Quantum bond vibrations in a C₂₀H₁₄ skeleton with two six-membered rings, one seven-membered ring and one eight-membered ring

In a Su–Schrieffer–Heeger model without Coulomb terms, 20 π electrons in all, each of spin ½, move on 20 carbon atoms, bonded along 1–2–3–4–5–6–7–8–9–10–11–12–13–14–3, 1–15–13, 7–20–19–18–17–16–8, 9–14. The one-electron matrix h has −t on each of the 23 bonds, and each t is the coordinate of its own untruncated oscillator, with the potential (t − 1)²/κ and the quantum ω. In units of an unstrained bond's hopping, κ = 1 and ω = 0.05. Enclose the ground energy E, counted from the free oscillators' zero-point energy.

Bounds are rounded outwards (lower ones down, upper ones up), and both terms of a bond's energy are rounded so as to lower it. The tables' gaps come from the printed numbers.

At t = 1, det(x + h) = (x − 1)(x + 1)(x¹⁸ − 22x¹⁶ + 199x¹⁴ − 962x¹² − 2x¹¹ + 2698x¹⁰ + 26x⁹ − 4443x⁸ − 120x⁷ + 4119x⁶ + 242x⁵ − 1910x⁴ − 202x³ + 332x² + 44x − 9). The occupied Hückel levels are −2.483, −2.139, −1.823, −1.622, −1.460, −1.294, −1.112, −1.000, −0.555, −0.117, which before rounding give −27.209. A Lewis structure that doubles 1–15, 2–3, 4–5, 6–7, 8–16, 9–14, 10–11, 12–13, 17–18, 19–20, at t = 2, gives E ≤ −10·3 = −30.

At any geometry the electrons' energy is at least −tr|X|, with X = h − μ, and tr|X| ≤ tr(A + XA⁻¹X)/2 for every matrix A > 0. That is quadratic in the t's, so H lies above a set of softened harmonic oscillators. For μ = 0 and a diagonal A, each atom adds −A/2. A bond gains −ct², with c the mean of 1/A on its two atoms, and its ground energy is −c/(1 − κc) + (ω/2)(√(1 − κc) − 1).
A = 2.5, as in McClelland's bound, gives E ≥ −20·1.25 − 23(0.6667 + 0.0057) = −40.4652. Better, take A = 2.4 on the 14 atoms with two bonds and 2.8 on the six atoms with three bonds:
ten bonds of type 2–2: c = 5/12, 1 − κc = 7/12, energy −0.7143 − 0.006
eight bonds of type 2–3: c = 65/168, 1 − κc = 103/168, energy −0.6311 − 0.0055
five bonds of type 3–3: c = 5/14, 1 − κc = 9/14, energy −0.5556 − 0.005
So E ≥ −(14·2.4 + 6·2.8)/2 − 10·0.7203 − 8·0.6366 − 5·0.5606 = −40.2988.

From above, relaxing the bonds to t = 1 + κp, with p the bond order, moves the levels to −3.85, −3.37, −2.95, −2.63, −2.35, −2.09, −1.83, −1.58, −0.96, −0.43, at an elastic cost of 8.529. From the unrounded levels, that determinant gives E ≤ −35.556, and mixing in states with one phonon and one electron–hole pair gives E ≤ −35.605 (30 ms). The unrounded levels' HOMO–LUMO gap goes from 0.420 to 1.139. The tables give upper minus lower bound relative to the upper bound's gain over Hückel, here 8.396. The choice A = |X|, with μ at the Fermi level, makes the inequality exact at one geometry. At the relaxed one its diagonal is 2.22, 2.10, 2.44, 2.04, 2.17, 2.01, 2.39, 2.34, 2.42, 2.12, 2.22, 2.11, 2.50, 2.39, 2.10, 2.06, 2.13, 2.10, 2.14, 2.08. The first two rows are worked above, and each later bound is a separate certificate with a full matrix A.
A | E ≥ | gap
a number | −40.4652 | 58%
by number of bonds | −40.2988 | 56%
|X| with every t ≈ 1.59 | no bound: the oscillators are unstable | undefined
|X| at the relaxed geometry | −35.792 | 2.2%
optimized (90 ms) | −35.788 | 2.2%

At the relaxed geometry the comparison potential touches the true one and is convex, so for classical nuclei that geometry is the global minimum (to 10⁻⁶ in energy). The optimized A leaves frequencies of 0.24 to 0.80 times ω. Against the determinant it loses 0.232, 1.4% of that in the potential's minimum and 98.6% in zero-point energy, while the phonon admixture gains 0.049. Uncertified:
bonds | Hückel p | relaxed t | mean t in the lower bound
1–2 | 0.63 | 1.58 | 1.59
1–15 | 0.70 | 1.74 | 1.73
2–3 | 0.63 | 1.70 | 1.68
3–4 | 0.48 | 1.38 | 1.40
3–14 | 0.49 | 1.49 | 1.49
4–5 | 0.71 | 1.83 | 1.80
5–6, 16–17 | 0.59 | 1.45 | 1.48
6–7 | 0.61 | 1.76 | 1.72
7–8 | 0.45 | 1.36 | 1.38
7–20 | 0.52 | 1.40 | 1.43
8–9 | 0.41 | 1.34 | 1.35
8–16 | 0.67 | 1.79 | 1.75
9–10 | 0.65 | 1.71 | 1.69
9–14 | 0.52 | 1.50 | 1.50
10–11 | 0.63 | 1.58 | 1.58
11–12 | 0.71 | 1.75 | 1.74
12–13 | 0.55 | 1.53 | 1.53
13–14 | 0.54 | 1.57 | 1.56
13–15 | 0.55 | 1.53 | 1.52
17–18 | 0.70 | 1.81 | 1.78
18–19 | 0.58 | 1.43 | 1.46
19–20 | 0.72 | 1.83 | 1.80

one change | range of relaxed t | E ≥, relaxed A | E ≥, optimized A | E ≤ | gap
ω = 0.03 | as above | −35.698 | −35.696 | −35.585 | 1.3%
ω = 0.3 | as above | −36.968 | −36.860 | −35.813 | 12%
ω = 0.5 | as above | −37.909 | −37.644 | −35.949 | 19%
ω = 1 | as above | −40.262 | −39.425 | −36.223 | 36%
κ = 0.1 | 1.04 to 1.07 | −28.066 | −28.065 | −28.039 | 3.1%
κ = 0.2 | 1.08 to 1.15 | −28.921 | −28.920 | −28.871 | 2.9%
κ = 0.3 | 1.12 to 1.22 | −29.776 | −29.775 | −29.704 | 2.8%
κ = 1.2 | 1.39 to 2.02 | unstable | −37.529 | −37.324 | 2.0%
κ = 1.5 | 1.45 to 2.32 | unstable | −40.169 | −39.934 | 1.8%